What an optimal T2′ certificate looks like: BeAs at 4.20 Å (doublet), in aug-cc-pVDZ

BeAs, with its nuclei 4.20 Å apart along z. We keep 7 electrons in 44 localized ROHF/aug-cc-pVDZ orbitals of the doublet, and freeze 30 core electrons. Filled in Hartree–Fock: 1 = s(Be), 2 = s(As), 3 = px(As). Half filled: 4 = py(As). Empty: 5 = py(Be), 6 = px(Be), 7 = pz(Be), 8 = pz(As). Outer (empty, and beyond the valence shells): 9–26 = s, s′, px, py, pz, px′, py′, pz′, dxy, dyz, dz², dxz, dx²−y², dxy′, dyz′, dz²′, dxz′, dx²−y²′ on Be; 27–44 = s, s′, px, py, pz, px′, py′, pz′, dxy, dyz, dz², dxz, dx²−y², dxy′, dyz′, dz²′, dxz′, dx²−y²′ on As.

H is the Hamiltonian in these orbitals, defined by its integrals rounded to doubles, and E₀ is its lowest doublet energy, in this finite basis and not the continuum. Energies are in millihartree, measured from the Hartree–Fock energy, rounded to −2248.65353 hartree. Hartree–Fock means the solution that our iterations reach, which need not be the lowest. Bounds are proved, rounding errors included, and other numbers are only computed. The bounds are rounded outwards, and the windows between them come from the printed numbers. A solve can stop short of its optimum, usually by under 0.1 millihartree, so two solves of the same program can differ slightly.

A lower bound L comes from a semidefinite program that writes H − L as a sum of squares, plus terms that vanish at this electron number and spin. The P, Q and G conditions supply the squares O†O in which O is a sum of terms a_p a_q (P), of terms a†_p a†_q (Q), or of terms a†_p a_q and a constant (G). The T2′ condition supplies (C + u)†(C + u) + (C + v)(C + v)†, whose three-body parts cancel. Here C is a sum of cubic terms a†_p a_q a_r, and u and v are sums of single annihilators. We take the state with S_z = S, and use the terms of T2′ that change S_z by ½. The dual program minimizes the energy over one- and two-electron density matrices that give the vanishing terms a zero mean and no allowed square a negative one. No real state need have these relaxed density matrices. A square's mean is a quadratic form in its coefficients, so each condition says that this form's matrix has no negative eigenvalue. To write it, we normal-order the terms with respect to Hartree–Fock, and count distinct products of spin-orbital operators as orthonormal.

An upper bound comes from a trial state, for which we try two or more choices of orbitals and starting point, suggested by a rough solve with T2′, and keep the most promising. Apart from the bound, we compute the state's second-order perturbation correction, from a random sample of its terms if there are too many to sum. After the rough solve, each solve starts near the trial state's density matrices or from an earlier solution, so a relaxed value that hardly affects the lower bound can stay too close to the trial state's.

A selected-CI trial state of about 1 million determinants in natural orbitals gives E₀ ≤ −146.9, and second-order perturbation theory would lower its energy by 0.02. P, Q and G give E₀ ≥ −189.3, so the window between the bounds is 42.4 wide. Adding T2′ gives E₀ ≥ −152.1, a window of 5.2.

Where the energy is. The pair energy of two occupied orbitals is the mean of the terms of H that move an electron from each into the empty orbitals.
pair (a selection) | in the trial state | relaxed, with P, Q and G | relaxed, with T2′ too
1,1: s(Be), s(Be) | −39.3 | −36.9 | −36.8
1,2: s(Be), s(As) | −0.4 | −0.6 | −0.4
2,2: s(As), s(As) | −8.5 | −15.4 | −9.0
2,4: s(As), py(As) | −7.0 | −9.9 | −8.2
3,3: px(As), px(As) | −14.7 | −4.1 | −3.7
3,4: px(As), py(As) | −6.1 | −7.7 | −5.3
4,4: py(As), py(As) | −0.1 | −4.1 | −3.8

Where the slack is. The certificate isn't unique, since a conserved quantity such as N̂ times an annihilator can be moved between C and u and v. We move all of those out of C, which makes its coefficients traceless. A block's weight is the sum of its squared coefficients, its rank counts its orthogonal squares that weigh over 1 millihartree, and its slack is the mean of its squares in the trial state. The slacks add up to the window, apart from rounding. With T2′, the ranks can depend on how many squares our solver starts with, and need not be what the optimum requires. With P, Q and G alone:
block | rank | weight | slack
same-spin P | 1496 | 92000 | 3.59
opposite-spin P | 1587 | 120000 | 8.77
same-spin Q | 0 | under 1 | 0.00
opposite-spin Q | 3 | 100 | 1.16
spin-conserving G | 272 | 29000 | 22.46
spin-flip G | 229 | 9100 | 6.27
With T2′:
block | rank | weight | slack
same-spin P | 1062 | 39000 | 0.23
opposite-spin P | 1113 | 57000 | 0.23
same-spin Q | 0 | under 1 | 0.00
opposite-spin Q | 0 | under 1 | 0.00
spin-conserving G | 67 | 1900 | 0.20
spin-flip G | 80 | 1500 | 0.02
T2′ | 156 | 37000 | 4.38

Dressed annihilators. The Hartree–Fock state is annihilated by a_s if s is empty and by a†_s if s is filled. So call a_s the leading term of s, in u if s is empty and in v if it is filled. Let Z be the Gram matrix of the T2′ squares' coefficients, and let W be its block on the leading terms. Column s of Z W⁻¹ defines a square τ_s with the coefficient 1 on the leading term of s and 0 on the other leading terms. Here W is nearly singular, so in forming the τ_s we don't count the leading terms of 1↑, 3↑, 4↑, 8↑, 14↑, 15↑, 16↑, 3↓, 4↓, 5↓, 6↓, 8↓, 14↓, 15↓ and 16↓. With no repulsion, W could be f − μ on the empty orbitals and μ − f on the filled ones, for the Fock matrix f and a Fermi level μ. The table compares them, for the valence orbitals and one outer orbital of each type. It then gives, in thousandths, the trial state's mean of the leading term's square alone (n_s or 1 − n_s, for one spin), its mean of τ_s, and the mean of τ_s at the relaxed density matrices of P, Q and G, where a negative value is a violation. We start the solver with each W_ss near |f_ss − μ|. We stop it once the bound has settled, so a W_ss that hardly affects the bound can still be well off its optimal value.
orbital (a selection) | f_ss | W_ss | leading term alone | τ_s | τ_s, relaxed
1↑ s(Be) | −321 | 6 | 92.4 | – | –
1↓ s(Be) | −321 | 43 | 92.4 | 5.21 | −11.6
2↑ s(As) | −740 | 306 | 20.2 | 0.62 | −19.9
2↓ s(As) | −654 | 277 | 33.1 | 0.91 | −33.2
3↑ px(As) | −306 | 1 | 475.1 | – | –
3↓ px(As) | −284 | 1 | 474.5 | – | –
4↑ py(As) | −354 | 3 | 21.7 | – | –
4↓ py(As) | 35 | 5 | 9.8 | – | –
5↑ py(Be) | 86 | 31 | 29.8 | 0.84 | −5.2
5↓ py(Be) | 86 | 1 | 29.7 | – | –
6↑ px(Be) | 87 | 32 | 29.8 | 0.90 | −5.2
6↓ px(Be) | 87 | 1 | 29.9 | – | –
7↑ pz(Be) | 87 | 71 | 34.3 | 0.98 | −7.1
7↓ pz(Be) | 87 | 22 | 35.4 | 3.06 | −7.4
8↑ pz(As) | −28 | 4 | 456.4 | – | –
8↓ pz(As) | −6 | 6 | 455.6 | – | –
9↑ outer s(Be) | 418 | 230 | 1.3 | 0.03 | −0.1
11↑ outer px(Be) | 322 | 127 | 0.2 | 0.02 | 0.0
17↑ outer dxy(Be) | 567 | 465 | 0.1 | 0.00 | 0.0
27↑ outer s(As) | 351 | 303 | 2.5 | 0.09 | −0.6
29↑ outer px(As) | 249 | 253 | 3.2 | 0.15 | −1.1
35↑ outer dxy(As) | 503 | 394 | 8.4 | 0.27 | −5.5

Off the diagonal, for spin up:
orbitals (a selection) | f_st | W_st
1,2 (occupied) | −10 | 4
39,44 (empty) | −302 | −194
38,43 (empty) | −297 | −187
36,41 (empty) | −290 | −186
37,42 (empty) | −279 | −179

Double excitations. If the state has the amplitude t on the excitation i↑ j↓ → a↑ b↓, then to first order τ_a needs the term −t a†_b↓ a_j↓ a_i↑ and τ_i the term t a†_j↓ a_b↓ a_a↑, in order to vanish on it. First-order perturbation theory with the diagonal of f gives t = −(ai|bj)/Δ, where Δ = f_aa + f_bb − f_ii − f_jj. The trial state's counterpart is ⟨a†_a↑ a†_b↓ a_j↓ a_i↑⟩.
i,j → a,b (a selection) | (ai|bj) | Δ | first-order t | trial state | coefficient in τ_a | in τ_i
1,1 → 5,5: s(Be), s(Be) → py(Be), py(Be) | 72 | 814 | −0.088 | −0.161 | 0.270 | –
1,1 → 7,7: s(Be), s(Be) → pz(Be), pz(Be) | 74 | 816 | −0.091 | −0.160 | 0.161 | –
1,1 → 9,9: s(Be), s(Be) → outer s(Be), outer s(Be) | 38 | 1478 | −0.026 | −0.025 | 0.067 | –
2,2 → 30,4: s(As), s(As) → outer py(As), py(As) | −33 | 1655 | 0.020 | 0.024 | −0.029 | 0.020
2,2 → 36,36: s(As), s(As) → outer dyz(As), outer dyz(As) | 35 | 2438 | −0.014 | −0.019 | 0.020 | −0.017
2,2 → 37,37: s(As), s(As) → outer dz²(As), outer dz²(As) | 34 | 2436 | −0.014 | −0.017 | 0.020 | −0.016
2,2 → 38,38: s(As), s(As) → outer dxz(As), outer dxz(As) | 35 | 2449 | −0.014 | −0.025 | 0.020 | −0.017
2,3 → 8,38: s(As), px(As) → pz(As), outer dxz(As) | 61 | 1528 | −0.040 | −0.053 | – | −0.060
2,3 → 38,8: s(As), px(As) → outer dxz(As), pz(As) | 28 | 1541 | −0.018 | −0.027 | 0.031 | −0.033
3,2 → 8,38: px(As), s(As) → pz(As), outer dxz(As) | 28 | 1464 | −0.019 | −0.028 | – | –
3,2 → 38,8: px(As), s(As) → outer dxz(As), pz(As) | 61 | 1477 | −0.041 | −0.054 | 0.060 | –
3,3 → 7,8: px(As), px(As) → pz(Be), pz(As) | 0 | 671 | 0.000 | 0.042 | 0.014 | –
3,3 → 8,7: px(As), px(As) → pz(As), pz(Be) | 0 | 649 | 0.000 | 0.047 | – | –
3,3 → 8,8: px(As), px(As) → pz(As), pz(As) | 22 | 556 | −0.040 | −0.466 | – | –
3,3 → 35,35: px(As), px(As) → outer dxy(As), outer dxy(As) | 61 | 1659 | −0.037 | −0.023 | 0.048 | –
4,2 → 30,27: py(As), s(As) → outer py(As), outer s(As) | 30 | 1602 | −0.019 | −0.020 | 0.027 | –
4,2 → 36,8: py(As), s(As) → outer dyz(As), pz(As) | 62 | 1493 | −0.042 | −0.031 | 0.061 | –
4,2 → 37,4: py(As), s(As) → outer dz²(As), py(As) | −35 | 1551 | 0.023 | 0.031 | −0.034 | –
4,2 → 39,4: py(As), s(As) → outer dx²−y²(As), py(As) | −63 | 1546 | 0.041 | 0.054 | −0.060 | –
4,3 → 30,29: py(As), px(As) → outer py(As), outer px(As) | 28 | 1118 | −0.025 | −0.015 | 0.033 | –
4,3 → 35,37: py(As), px(As) → outer dxy(As), outer dz²(As) | −30 | 1675 | 0.018 | 0.015 | −0.028 | –
4,3 → 36,38: py(As), px(As) → outer dyz(As), outer dxz(As) | 44 | 1661 | −0.026 | −0.017 | 0.037 | –

Other terms. These are the largest coefficients of a†_p↓ a_q↓ a_r↑ in some of the τ_s for spin up. Before each we give the integral (sr|pq), to which its product with a†_s contributes.

τ_5, led by py(Be):
p,q,r | (sr|pq) | coefficient
9,5,1: outer s(Be), py(Be), s(Be) | −12 | 0.41
5,1,1: py(Be), s(Be), s(Be) | 72 | 0.27
11,6,5: outer px(Be), px(Be), py(Be) | −71 | 0.27
19,7,5: outer dz²(Be), pz(Be), py(Be) | 1 | −0.26
30,12,30: outer py(As), outer py(Be), outer py(As) | 0 | −0.26
3,12,3: px(As), outer py(Be), px(As) | 0 | −0.26
4,12,4: py(As), outer py(Be), py(As) | 0 | −0.26
1,12,1: s(Be), outer py(Be), s(Be) | −16 | −0.26

τ_39, led by outer dx²−y²(As):
p,q,r | (sr|pq) | coefficient
3,2,3: px(As), s(As), px(As) | 61 | 0.06
4,2,4: py(As), s(As), py(As) | −63 | −0.06
44,33,4: outer dx²−y²′(As), outer py′(As), py(As) | −21 | −0.05
44,32,3: outer dx²−y²′(As), outer px′(As), px(As) | −21 | −0.05
39,4,4: outer dx²−y²(As), py(As), py(As) | 63 | 0.05
39,3,3: outer dx²−y²(As), px(As), px(As) | 61 | 0.05
29,27,3: outer px(As), outer s(As), px(As) | 29 | 0.05
30,27,4: outer py(As), outer s(As), py(As) | −29 | −0.05

How the squares rebuild H. The term a†_s↑ a†_p↓ a_q↓ a_r↑ has the coefficient (sr|pq) in H. The T2′ squares supply it through products of a cubic term with a single operator from u or v, which can carry any of the four indices, and through products of two cubic terms. Up to rounding, the parts in each row add up to the integral.
integral (a selection) | value | single s | single r | single p | single q | two cubic terms | P | Q and G
(1,7|1,7) | 74 | 1 | 12 | 6 | 2 | 34 | 19 | 0
(1,7|19,7) | 63 | 4 | 0 | 3 | 1 | 24 | 30 | 1
(2,3|2,3) | 84 | 35 | 0 | 31 | 1 | 11 | 2 | 4
(2,4|2,4) | 86 | 36 | 1 | 32 | 1 | 11 | 2 | 4
(2,4|39,4) | −63 | −4 | −3 | −4 | 0 | −42 | 0 | −9
(2,8|2,8) | 85 | 35 | 1 | 31 | 1 | 11 | 2 | 3
(2,8|37,8) | 71 | 5 | 2 | 5 | 0 | 50 | 0 | 8
(7,19|7,19) | 69 | 0 | 34 | 0 | 29 | 2 | 3 | 0
(8,37|8,37) | 78 | 0 | 23 | 0 | 20 | 20 | 13 | 3